Sobolev-type inequalities for a Coulomb-plus-linear potential in four dimensions

(a) A particle in four dimensions has H = −∇² + V with V = r − 4/r (ħ²/2m = 1). E₀ is its lowest energy. Bound E₀ from below by integrals over the classically allowed region.
(b) E₀ is its lowest energy with angular momentum ℓ = 2. The rest is as in (a).

Bounds are rounded outwards (lower ones down, upper ones up), and integrals are rounded up. Gaps and percentages come from the rounded numbers as printed.

(a) The ground state has no node, so work among radial states. Here ∇²ψ = ψ″ + 3ψ′/r, with weight r³.

On the line, a well −v binds with energy at most κ², where κ^(2p − 1) = Cₚ∫vᵖ, C₁ = 1/2, C₂ = 3/16 and C₃ = 5/36 (Keller's sharp form of Sobolev's inequality). In the variable ln r, H ≥ μ says that the well r²(μ − V) binds with κ ≤ 1. V increases, so for μ = V(R) it is enough that Cₚ∫r^(2p − 1)(μ − V)ᵖ dr over (0, R) is at most 1.

With r = Rs, μ − V = a(1 − s) + b(1/s − 1), where a = R and b = 4/R. Let Iₚ = ∫r^(2p − 1)(μ − V)ᵖ over (0, R).

I₁ = R²(a/6 + b/2) = R³/6 + 2R. At R = 0.9, with each term rounded up, that is at most 0.122 + 1.8 = 1.922, within the allowed 2, so E₀ ≥ 0.9 − 4/0.9 = −319/90 > −3.5445.

I₂ = R⁴(a²/60 + ab/15 + b²/12) = R⁶/60 + 4R⁴/15 + 4R²/3. At R = 1.58, with each term rounded up, that is at most 0.26 + 1.662 + 3.329 = 5.251, within the allowed 16/3, so E₀ ≥ 1.58 − 4/1.58 = −3759/3950 > −0.9517.

I₃ = R⁶(a³/504 + 3a²b/280 + 3ab²/140 + b³/60) = R⁹/504 + 3R⁷/70 + 12R⁵/35 + 16R³/15. At R = 1.5, with each term rounded up, that is at most 0.077 + 0.733 + 2.604 + 3.6 = 7.014, within the allowed 36/5, so E₀ ≥ 1.5 − 4/1.5 = −7/6 > −1.1667.

Upper bound. The mean energy of any trial state is at least E₀. The state ψ = e^(−ar) has ⟨rⁿ⁺¹⟩/⟨rⁿ⟩ = (n + 4)/(2a), and kinetic energy a². So ⟨H⟩ = a² + 2/a − 8a/3, which has a minimum near a = 1.69, and a = 5/3 gives E₀ ≤ 25/9 + 6/5 − 40/9 = −7/15 < −0.4666.

A more flexible state does better. Take ψ = (1 + 5r/4)φ with φ = e^(−9r/4), so that ψ′/φ = −45r/16 − 1. Averaging over the normalized φ², ⟨rⁿ⁺¹⟩/⟨rⁿ⟩ = 2(n + 4)/9, so ⟨1/r⟩ = 3/2, ⟨r⟩ = 8/9, ⟨r²⟩ = 80/81 and ⟨r³⟩ = 320/243. Then
  norm = ⟨25r²/16 + 5r/2 + 1⟩ = 125/81 + 20/9 + 1 = 386/81
  kinetic = ⟨2025r²/256 + 45r/8 + 1⟩ = 125/16 + 5 + 1 = 221/16
  potential = ⟨25r³/16 + 5r²/2 − 21r/4 − 10 − 4/r⟩ = 500/243 + 200/81 − 14/3 − 10 − 6 = −3922/243
and E₀ ≤ (221/16 − 3922/243)/(386/81) = −9049/18528 < −0.4883.

So −0.9517 ≤ E₀ ≤ −0.4883, a gap of 17% of the kinetic energy (2.80). Numerically (uncertified) E₀ ≈ −0.49137. On the same scale the lower bounds −3.5445, −0.9517 and −1.1667 miss it by 109%, 16% and 24%, and the upper bounds −0.4666 and −0.4883 by 0.88% and 0.11%.

(b) Writing ψ = r²Yf(r), with Y a spherical harmonic, makes f a radial function in 8 dimensions, with ∇²f = f″ + 7f′/r and weight r⁷.

In the variable ln r, H ≥ μ says that the well r²(μ − V) binds with κ ≤ 3. V increases, so for μ = V(R) it is enough that Cₚ∫r^(2p − 1)(μ − V)ᵖ dr over (0, R) is at most 3^(2p − 1).

With r = Rs, μ − V = a(1 − s) + b(1/s − 1), where a = R and b = 4/R.

I₁ = R²(a/6 + b/2) = R³/6 + 2R. At R = 2, with each term rounded up, that is at most 1.334 + 4 = 5.334, within the allowed 6, so E₀ ≥ 2 − 4/2 = 0.

I₂ = R⁴(a²/60 + ab/15 + b²/12) = R⁶/60 + 4R⁴/15 + 4R²/3. At R = 3.9, with each term rounded up, that is at most 58.7 + 61.7 + 20.3 = 140.7, within the allowed 144, so E₀ ≥ 3.9 − 4/3.9 = 1121/390 > 2.8743.

I₃ = R⁶(a³/504 + 3a²b/280 + 3ab²/140 + b³/60) = R⁹/504 + 3R⁷/70 + 12R⁵/35 + 16R³/15. At R = 4.03, with each term rounded up, that is at most 557 + 740 + 365 + 70 = 1732, within the allowed 8748/5, so E₀ ≥ 4.03 − 4/4.03 > 3.0374.

Upper bound. Take f = φ = r^(4/3) e^(−2r), so that f′/φ = 4/(3r) − 2. Averaging over the normalized φ², ⟨rⁿ⁺¹⟩/⟨rⁿ⟩ = (3n + 32)/12, so ⟨1/r²⟩ = 72/377, ⟨1/r⟩ = 12/29 and ⟨r⟩ = 8/3. Then
  kinetic = ⟨4 − 16/(3r) + 16/(9r²)⟩ = 4 − 64/29 + 128/377 = 804/377
  potential = ⟨r − 4/r⟩ = 8/3 − 48/29 = 88/87
and E₀ ≤ 804/377 + 88/87 = 3556/1131 < 3.1442.

A more flexible state does better. Take f = (1 − 3r/20)φ with φ = r e^(−8r/5), so that f′/φ = 6r/25 − 19/10 + 1/r. Averaging over the normalized φ², ⟨rⁿ⁺¹⟩/⟨rⁿ⟩ = 5(n + 10)/16, so ⟨1/r²⟩ = 32/225, ⟨1/r⟩ = 16/45, ⟨r⟩ = 25/8, ⟨r²⟩ = 1375/128 and ⟨r³⟩ = 20625/512. Then
  norm = ⟨9r²/400 − 3r/10 + 1⟩ = 495/2048 − 15/16 + 1 = 623/2048
  kinetic = ⟨36r²/625 − 114r/125 + 409/100 − 19/(5r) + 1/r²⟩ = 99/160 − 57/20 + 409/100 − 304/225 + 32/225 = 4679/7200
  potential = ⟨9r³/400 − 3r²/10 + 91r/100 + 6/5 − 4/r⟩ = 7425/8192 − 825/256 + 91/32 + 6/5 − 64/45 = 22505/73728
and E₀ ≤ (4679/7200 + 22505/73728)/(623/2048) < 3.1398.

So 3.0374 ≤ E₀ ≤ 3.1398, a gap of 4.8% of the kinetic energy (2.15). Numerically (uncertified) E₀ ≈ 3.13702. On the same scale the lower bounds 0.0000, 2.8743 and 3.0374 miss it by 146%, 12% and 4.6%, and the upper bounds 3.1442 and 3.1398 by 0.33% and 0.13%.